13 pairs in 20 levels of a Dirac cone, with repulsive pairing

A grain has 20 twofold levels at ε₁, …, ε₂₀ = 0, 0.5, 0.9, 1.4, 1.9, 2.5, 3.1, 3.7, 4.4, 5.2, 6.1, 7.2, 8.8, 13.2, 14.9, 16, 16.9, 17.7, 18.4, 19. With b_i† creating a pair in level i and n_i = b_i†b_i = 0 or 1, H = Σ 2ε_i n_i − Σ G_ij b_i†b_j, where G_ij = −1 for all i and j. Bound the lowest energy E of 26 electrons that are all paired (77,520 states).

After allowing for any numerical error, bounds are rounded outwards (lower ones down, upper ones up). Gaps come from the printed numbers.

The best single filling of 13 levels gives E ≤ 91.4 + 13 = 104.4. Second-order perturbation theory lowers that by 1²/8.8 + 1²/12 + 1²/12.2 + 1²/14.2 + … (91 terms) ≈ 3.770, to 100.630, which the bounds below show to be under E. ⟨H⟩ is linear in the positive matrix P_ij = ⟨b_i†b_j⟩ of trace 13, and a single pair's energies are ≥ 0.21, 1.23, 2.11, 3.14, 4.22, …, so E ≥ 13·0.21 = 2.73. Yang's cap of 13·8/20 = 26/5 on P's eigenvalues gives E ≥ (26/5)·0.21 + (26/5)·1.23 + (13/5)·2.11 ≥ 12.97.

Projected BCS gives E ≤ 102.246 and diagonalization gives E ≤ 102.189, a gain of 2.211 on the single filling, and gaps are shares of that. Minimizing ⟨H⟩ under more and more conditions that every state obeys (⪰ 0 marks a Gram matrix) gives lower bounds:
(1) P ⪰ 0, ⟨n_i⟩ ≤ 1 and Σ⟨n_i⟩ = 13 (210 moments, 60 ms): E ≥ 91.399, gap 488%. This optimum has |P(12,13)| = 0.16, above √((1 − ⟨n₁₂⟩)(1 − ⟨n₁₃⟩)) = √((1 − 1.00)(1 − 1.00)), which (2) forbids.
(2) Holes, ⟨b_i b_j†⟩ ⪰ 0 (210 moments, 80 ms): E ≥ 102.176, gap 0.59%.
(3) Positive density matrices for all 190 sets of two levels (400 moments, 0.6 s): E ≥ 102.176, no gain to these digits.
(4) ⟨n_i n_j⟩ ⪰ 0 and Σ_j ⟨n_i n_j⟩ = 13⟨n_i⟩ (400 moments, 0.6 s): E ≥ 102.177, gap 0.54%.
(5) The 40 matrices ⟨m b_i†b_j + (1 − m) b_j b_i†⟩ ⪰ 0, with m = n_k or 1 − n_k and i, j ≠ k (400 moments, 0.9 s): E ≥ 102.177, no gain to these digits.
At (5), dropping (2) gives 102.105, (3) gives 102.176 and (4) gives 102.176.

Some of the moments at some of these optima (uncertified), beside the trial states':
optimum | (1) | (2) | (4) | projected BCS | diagonalization
⟨n₁⟩ | 1.00 | 1.00 | 1.00 | 1.00 | 1.00
⟨n₁₀⟩ | 1.00 | 0.99 | 0.99 | 1.00 | 0.99
⟨n₁₁⟩ | 1.00 | 0.99 | 0.99 | 0.99 | 0.99
⟨n₁₂⟩ | 1.00 | 0.99 | 0.99 | 0.99 | 0.99
⟨n₁₃⟩ | 1.00 | 0.99 | 0.99 | 0.99 | 0.99
⟨n₁₄⟩ | 0.00 | 0.01 | 0.01 | 0.01 | 0.01
⟨n₁₅⟩ | 0.00 | 0.01 | 0.01 | 0.01 | 0.01
⟨n₁₆⟩ | 0.00 | 0.01 | 0.01 | 0.01 | 0.01
⟨n₁₇⟩ | 0.00 | 0.01 | 0.01 | 0.01 | 0.01
⟨n₂₀⟩ | 0.00 | 0.01 | 0.01 | 0.01 | 0.01
P(13,1) | −0.04 | 0.01 | 0.01 | 0.005 | 0.01
P(13,12) | −0.16 | 0.01 | 0.01 | 0.01 | 0.01
P(13,14) | 0.00 | −0.06 | −0.06 | −0.04 | −0.06
P(13,15) | 0.00 | −0.05 | −0.05 | −0.04 | −0.04
P(13,20) | 0.00 | −0.03 | −0.03 | −0.03 | −0.03
P's top eigenvalue | 1.17 | 1.11 | 1.11 | 1.10 | 1.11

In all, E is 102.177 to 102.189, with the lower bound from step (4), whose own certificate isn't printed. Other sectors are bounded by separate runs of step (5) and of the trial states. A single electron added to level 14 blocks it and brings ε = 13.2, for an energy of 115.730 to 115.738, while 13 pairs have 102.177 to 102.189 and 14 have 129.643 to 129.657. The first minus the mean of the other two, an odd–even difference, is −0.193 to −0.172, so this odd state lies below the paired states' mean.